A donor in an anisotropic sheet and a parabolic channel

The masses along x and y are 1 and 0.2. In effective atomic units H = ½p_x² + 2.5p_y² + 22.5y² − 1/r. Enclose E, the lowest level with even parity under x → −x and even parity under y → −y, in the 2D continuum.

Bounds are rounded outwards (lower ones down, upper ones up). Gaps and percentages come from the printed numbers.

Without the attraction the spectrum starts at E₀ = 7.5, the zero-point energy of the well.

Lowering every inverse mass to 1 and dropping the harmonic term leaves a Coulomb level with n = 1/2, so E ≥ −1/(2·1·0.5²) ≥ −2.000. From above, the trial function e^(−λr) with n, abs(m) = 1/2, 0 has ⟨H⟩ = 1.5λ² − 2λ + 16.875/λ², and λ = 2 gives E ≤ 6.219.

To prove E ≥ ε, show that H − ε has no negative eigenvalue. For a share t of the kinetic energy, write H − ε = [t(p² + λ²)/2 − 1/r] + W. The bracket is diagonal in the Sturmians, which are Coulomb functions with the common exponent λ and ⟨1/r⟩ = 1. Its entries are tλn − 1, with n = radial nodes + |m| + ½, so only the first few are negative. W is a sum of squares ‖Xψ‖². Projecting each Xψ on a few Sturmians can only lower it, and leaves a finite matrix (Bazley–Fox).

Take t = 1, λ = 1.65 and ε = 4.638, so that W = 2|p_y − 3iy|² + 4.5y² + 0.00075 in this sector, where |X|² means X†X. Drop the last term, which is positive. Let c₁ to c₈ be ψ's coefficients on (n, abs(m)) = (1/2, 0), (3/2, 0), (5/2, 0), (5/2, 2), (7/2, 0), (7/2, 2), (9/2, 0), (9/2, 2). The bracket is nonnegative on all others, and on these it gives
  −0.175c₁² + 1.475c₂² + 3.125c₃² + 3.125c₄² + 4.775c₅² + 4.775c₆² + 6.425c₇² + 6.425c₈².
Projected on n ≤ 5/2, the term in |p_y − 3iy|² adds
  0.3719(c₁ − 6.122c₂ + 12.72c₃ − (471√3/89)c₄ − 10.04c₅ + 9.803c₆ + 2.444c₇ − 2.733c₈)²
  + 1.375(c₂ + 2.437c₃ + 0.5398c₄ − 5.097c₅ + 4.437c₆ + 1.660c₇ − 1.856c₈)².
The term in y² adds
  0.3757(c₁ − 3c₂ + 3c₃ − (5√3/3)c₄ − c₅ + (√15/3)c₆)²
  + 1.503(c₂ − 3c₃ + (5√3/6)c₄ + 3c₅ − (2√15/3)c₆ − c₇ + (√5/2)c₈)².
The sum has the diagonal 0.573, 21.7, 88.4, 41.0, 91.9, 78.2, 13.9, 15.8. Eliminating c₈ down to c₁ gives the pivots 15.8, 9.48, 27.6, 9.46, 22.6, 5.68, 3.09, 0.024. With no negative pivots, E ≥ 4.638.

Now every square is projected on n ≤ N + 1 and abs(m) ≤ max abs(m) + 1. The upper bound is Rayleigh–Ritz's on n ≤ N, with its own λ, and both are checked in interval arithmetic.
N | max abs(m) | functions | λ | t | lower | upper | gap/binding | seconds, given λ
1/2 | 0 | 1 | 1.8 | 0.94 | 4.53 | 6.3 | 0.69 | 0.04
3/2 | 1 | 2 | 1.6 | 0.998 | 4.72 | 5.23 | 0.20 | 0.04
5/2 | 2 | 4 | 5 | 0.19 | 4.77 | 5.042 | 0.11 | 0.04
9/2 | 4 | 9 | 5 | 0.18 | 4.877 | 4.962 | 0.033 | 0.04
13/2 | 6 | 16 | 6 | 0.13 | 4.912 | 4.9544 | 0.017 | 0.05
19/2 | 9 | 30 | 6 | 0.13 | 4.932 | 4.9526 | 0.0081 | 0.05
27/2 | 13 | 56 | 6 | 0.13 | 4.941 | 4.9522 | 0.0044 | 0.05
39/2 | 17 | 108 | 8 | 0.076 | 4.9468 | 4.95203 | 0.0021 | 0.06
55/2 | 21 | 198 | 8 | 0.076 | 4.9493 | 4.95199 | 0.0011 | 0.1
79/2 | 27 | 378 | 10 | 0.049 | 4.9506 | 4.95198 | 5.4e-4 | 0.3
109/2 | 35 | 684 | 10 | 0.049 | 4.95129 | 4.95198 | 2.7e-4 | 1
The binding energy obeys 2.54802 ≤ E₀ − E ≤ 2.54871, and relative gaps use its lower end. The earlier lower bounds fall short of the best upper one by 273% (heaviest mass) and 12% (the worked projection).

At N = 55/2 and ε = 4.9493, W = 0.462p_x² + 2.462|p_y − 3iy|² + 0.342y² + 0.0047. Without the term in p_x², the bound is 2.2; without |p_y − 3iy|², the bound is 1.1; without y², the bound is 4.898.

Keeping only the lowest angular momenta, at N = 55/2 and the same λ, with t searched afresh:
max abs(m) | its weight in ψ at N = 109/2 (uncertified) | lower | upper
0 | 0.9939 | 4.902 | 5.030
2 | 0.0053 | 4.9454 | 4.971
4 | 7.3e-4 | 4.9490 | 4.9533
6 | 2.8e-5 | 4.9493 | 4.95218
8 | 3.1e-6 | 4.9493 | 4.95201

The best Ritz function's moments (uncertified), with the first trial's in brackets, are ⟨1/r⟩ ≈ 3.52 (4.00), ⟨x²⟩ ≈ 0.185 (0.188), ⟨y²⟩ ≈ 0.149 (0.188), ⟨p_x²⟩ ≈ 1.71 (2.00) and ⟨p_y²⟩ ≈ 1.70 (2.00).

Other levels, bounded the same way:
sector | level | lower | upper | level − E ≥ | ≤
odd in x, even in y | 1 | 7.1000 | 7.1002 | 2.1480 | 2.1490

Varying the coefficient of y²:
coefficient of y² | E₀ | binding at least | at most
3.6 | 3 | 1.9253 | 1.9265
14.4 | 6 | 2.3779 | 2.3793
22.5 | 7.5 | 2.5480 | 2.5488
57.6 | 12 | 2.9488 | 2.9503